Where Temple's bound loses for ¹Σ⁺, ³Σ⁺ and ³Π in LiHe₂H⁶⁺ (line, R = 0.8 bohr)

Two electrons move in the continuum around fixed nuclei: He(1), Li, He(2) and H lie on a line in that order, with spacing R, where R = 0.8. In atomic units Ĥ = h₁ + h₂ + 1/r₁₂, with h = −∇²/2 − 2/r_He(1) − 3/r_Li − 2/r_He(2) − 1/r_H. Energies omit the nuclear repulsion, 2/0.8 + 2·6/0.8 + 3/1.6 + 4/1.6 + 2/2.4 ≈ 22.708. The point group is C∞v, of whose rotations about the z axis only multiples of 45° are used to sort the states. In each of the sectors ¹Σ⁺ (totally symmetric), ³Σ⁺ and ³Π (transforming like x), the levels are E₀ ≤ E₁ ≤ …, with each multiplet counted once. How is a trial function's residual spread over kinetic energy, and what does weighting it gain?

Bounds are rounded outwards (lower ones and ρ down, upper ones up), and gaps and percentages come from the printed numbers. Gaps, w and w·m are rounded up, and shares of ‖r‖² down.

Certified lower bounds on the levels of h include −10.197 (1σ), −7.123 (2σ), −5.430 (3σ), −4.891 (1π), −3.735 (4σ), −3.356 (2π) and −2.603 (3π). Their sums bound the levels of Ĥ, as the repulsion is positive. Bazley's projection, 1/r₁₂ ≥ (Q r₁₂ Q)⁻¹ with Q spanned by the pairs of 22 orbitals, restores part of it:

sector | some low configurations without repulsion | Bazley's E₀ ≥ | Bazley's E₁ ≥
¹Σ⁺ | (1σ)² −20.394, 1σ 2σ −17.320, 1σ 3σ −15.627 | −18.755 | −16.063
³Σ⁺ | 1σ 2σ −17.320, 1σ 3σ −15.627, 1σ 4σ −13.932 | −16.382 | −14.742
³Π | 1σ 1π −15.088, 1σ 2π −13.553, 1σ 3π −12.800 | −14.178 | −12.874

For a normalized ψ of K symmetrized correlated Gaussians, λ = ⟨Ĥ⟩ is an upper bound and r = (Ĥ − λ)ψ is the residual. If λ < ρ ≤ E₁, then (Ĥ − E₀)(Ĥ − ρ) ≥ 0, which gives Temple's E₀ ≥ λ − ‖r‖²/(ρ − λ). Even with half its kinetic energy, h is certified to stay above −15.6. So with T the electrons' kinetic energy and any s > 0, Ĥ + c ≥ (T + s)/2 for c = 31.2 + s/2. Dividing the product by Ĥ + c discounts the residual's short wavelengths, and gives the weighted bound E₀ ≥ λ − μ(ρ + c)/(ρ − λ) for a certified μ ≥ 2⟨r|(T + s)⁻¹|r⟩. Both norms are rounded up far enough to cover the rounding of λ.

Both norms come from m(t) = ⟨r|exp(−tT)|r⟩, in which kinetic energies above about 1/t are damped: ‖r‖² = m(0), and μ must be at least 2∫exp(−st)m(t)dt over t > 0. That integrand is convex, so trapezoids overestimate it, and any μ ≥ Σ w·m will do. The weight w is exp(−st) times the lengths of the intervals beside t, with 2/s for the unbounded one. Each sector's first table has m for several bases, and that sum for the largest, all rounded up. Its second compares some smaller bases' gaps with their error, estimated by the height δ of their λ above the best one.

¹Σ⁺ has ρ = −16.063, s = 5 and c = 33.7:

t | m, K = 16 | m, K = 64 | m, K = 256 | w | w·m
0 | 15.3 | 3.28 | 0.559 | 1.00×10⁻⁶ | 5.59×10⁻⁷
1×10⁻⁶ | not computed | not computed | 0.0746 | 5.00×10⁻⁶ | 3.73×10⁻⁷
5×10⁻⁶ | not computed | not computed | 0.0270 | 1.90×10⁻⁵ | 5.13×10⁻⁷
2×10⁻⁵ | not computed | 0.738 | 0.0105 | 9.50×10⁻⁵ | 9.98×10⁻⁷
0.0001 | 6.74 | 0.322 | 0.00295 | 0.000480 | 1.42×10⁻⁶
0.0005 | 2.99 | 0.111 | 0.000862 | 0.00190 | 1.64×10⁻⁶
0.002 | 1.27 | 0.0397 | 0.000288 | 0.00941 | 2.72×10⁻⁶
0.01 | 0.308 | 0.00949 | 6.15×10⁻⁵ | 0.0457 | 2.82×10⁻⁶
0.05 | 0.0517 | 0.00125 | 6.88×10⁻⁶ | 0.148 | 1.02×10⁻⁶
0.2 | 0.00692 | 0.000115 | 6.16×10⁻⁷ | 0.203 | 1.26×10⁻⁷

The sum is at most 1.22×10⁻⁵. With μ = 1.22×10⁻⁵ and λ = −18.6330449 the gap is 1.22×10⁻⁵·17.637/2.5700449 ≤ 0.0000838, against Temple's 0.559/2.5700449 ≤ 0.218. So E₀ ∈ [−18.6331287, −18.6330449].

K | λ | δ | ‖r‖² | μ | Temple gap/δ | weighted gap/δ
2 | −18.120 | 0.513 | 43.8 | 0.814 | 42 | 14
4 | −18.394 | 0.239 | 31.5 | 0.434 | 57 | 14
8 | −18.554 | 0.0790 | 25.6 | 0.169 | 130 | 15
16 | −18.613 | 0.0200 | 15.3 | 0.0456 | 300 | 16
32 | −18.6286 | 0.00444 | 8.35 | 0.0109 | 733 | 17

³Σ⁺ has ρ = −14.742, s = 5 and c = 33.7:

t | m, K = 16 | m, K = 64 | m, K = 256 | w | w·m
0 | 16.2 | 3.69 | 0.509 | 5.00×10⁻⁶ | 2.55×10⁻⁶
5×10⁻⁶ | not computed | not computed | 0.0387 | 2.00×10⁻⁵ | 7.74×10⁻⁷
2×10⁻⁵ | not computed | not computed | 0.0164 | 9.50×10⁻⁵ | 1.56×10⁻⁶
0.0001 | not computed | 0.452 | 0.00513 | 0.000480 | 2.47×10⁻⁶
0.0005 | 5.07 | 0.164 | 0.00172 | 0.00190 | 3.27×10⁻⁶
0.002 | 1.91 | 0.0657 | 0.000663 | 0.00941 | 6.24×10⁻⁶
0.01 | 0.537 | 0.0168 | 0.000188 | 0.0457 | 8.60×10⁻⁶
0.05 | 0.0897 | 0.00219 | 2.32×10⁻⁵ | 0.148 | 3.44×10⁻⁶
0.2 | 0.00964 | 0.000177 | 1.80×10⁻⁶ | 0.203 | 3.66×10⁻⁷

The sum is at most 2.93×10⁻⁵. With μ = 2.93×10⁻⁵ and λ = −16.358559 the gap is 2.93×10⁻⁵·18.958/1.616559 ≤ 0.000344, against Temple's 0.509/1.616559 ≤ 0.315. So E₀ ∈ [−16.358903, −16.358559].

K | λ | δ | ‖r‖² | μ | Temple gap/δ | weighted gap/δ
2 | −15.569 | 0.790 | 34.6 | 0.995 | 53 | 29
4 | −15.971 | 0.388 | 32.0 | 0.635 | 67 | 25
8 | −16.227 | 0.132 | 24.2 | 0.249 | 123 | 24
16 | −16.323 | 0.0356 | 16.2 | 0.0759 | 288 | 26
64 | −16.3575 | 0.00106 | 3.69 | 0.00265 | 2155 | 29

³Π has ρ = −12.874, s = 10 and c = 36.2 (its Gaussians also reach ³Φ, which Bazley's bound puts above −12.697):

t | m, K = 16 | m, K = 64 | m, K = 256 | w | w·m
0 | 9.38 | 2.03 | 0.673 | 2.00×10⁻⁵ | 1.35×10⁻⁵
2×10⁻⁵ | not computed | 0.448 | 0.0355 | 0.000100 | 3.55×10⁻⁶
0.0001 | 4.36 | 0.196 | 0.0166 | 0.000480 | 7.97×10⁻⁶
0.0005 | 1.75 | 0.0651 | 0.00689 | 0.00190 | 1.31×10⁻⁵
0.002 | 0.646 | 0.0274 | 0.00321 | 0.00932 | 3.00×10⁻⁵
0.01 | 0.188 | 0.00799 | 0.00117 | 0.0435 | 5.09×10⁻⁵
0.05 | 0.0431 | 0.00122 | 0.000213 | 0.116 | 2.48×10⁻⁵
0.2 | 0.00548 | 0.000131 | 2.03×10⁻⁵ | 0.0474 | 9.63×10⁻⁷

The sum is at most 0.000145. With μ = 0.000145 and λ = −14.15283 the gap is 0.000145·23.326/1.27883 ≤ 0.00265, against Temple's 0.673/1.27883 ≤ 0.527. So E₀ ∈ [−14.15548, −14.15283].

K | λ | δ | ‖r‖² | μ | Temple gap/δ | weighted gap/δ
1 | −13.312 | 0.841 | 26.1 | 1.01 | 71 | 64
2 | −13.765 | 0.388 | 24.8 | 0.433 | 72 | 29
4 | −13.982 | 0.171 | 17.2 | 0.198 | 91 | 24
8 | −14.096 | 0.0568 | 16.1 | 0.0964 | 232 | 32
16 | −14.138 | 0.0148 | 9.38 | 0.0258 | 501 | 32

At most 2.72 m(t) of ‖r‖² can lie at kinetic energies T < 1/t, so the rest lies higher. That share is shown for the largest basis, using a lower bound on its ‖r‖². The table also gives the factors by which the error and the two norms fall as K grows, and the enclosure's width relative to the ionization energy (the ion's ground energy, from a separate trial function, less this level's upper bound: −10.195 + 18.633 = 8.438 for ¹Σ⁺, −10.195 + 16.358 = 6.163 for ³Σ⁺, −10.195 + 14.152 = 3.957 for ³Π).

sector | share of ‖r‖² | K | δ falls by | μ by | ‖r‖² by | width | seconds for the largest basis
¹Σ⁺ | 1 − 2.72·0.0270/0.558 ≥ 86% at T > 200000 | 8 → 32 | 18 | 16 | 3.1 | 0.00099% | 30
³Σ⁺ | 1 − 2.72·0.0387/0.508 ≥ 79% at T > 200000 | 8 → 64 | 125 | 94 | 6.6 | 0.0056% | 30
³Π | 1 − 2.72·0.0355/0.671 ≥ 85% at T > 50000 | 4 → 16 | 12 | 7.7 | 1.8 | 0.067% | 38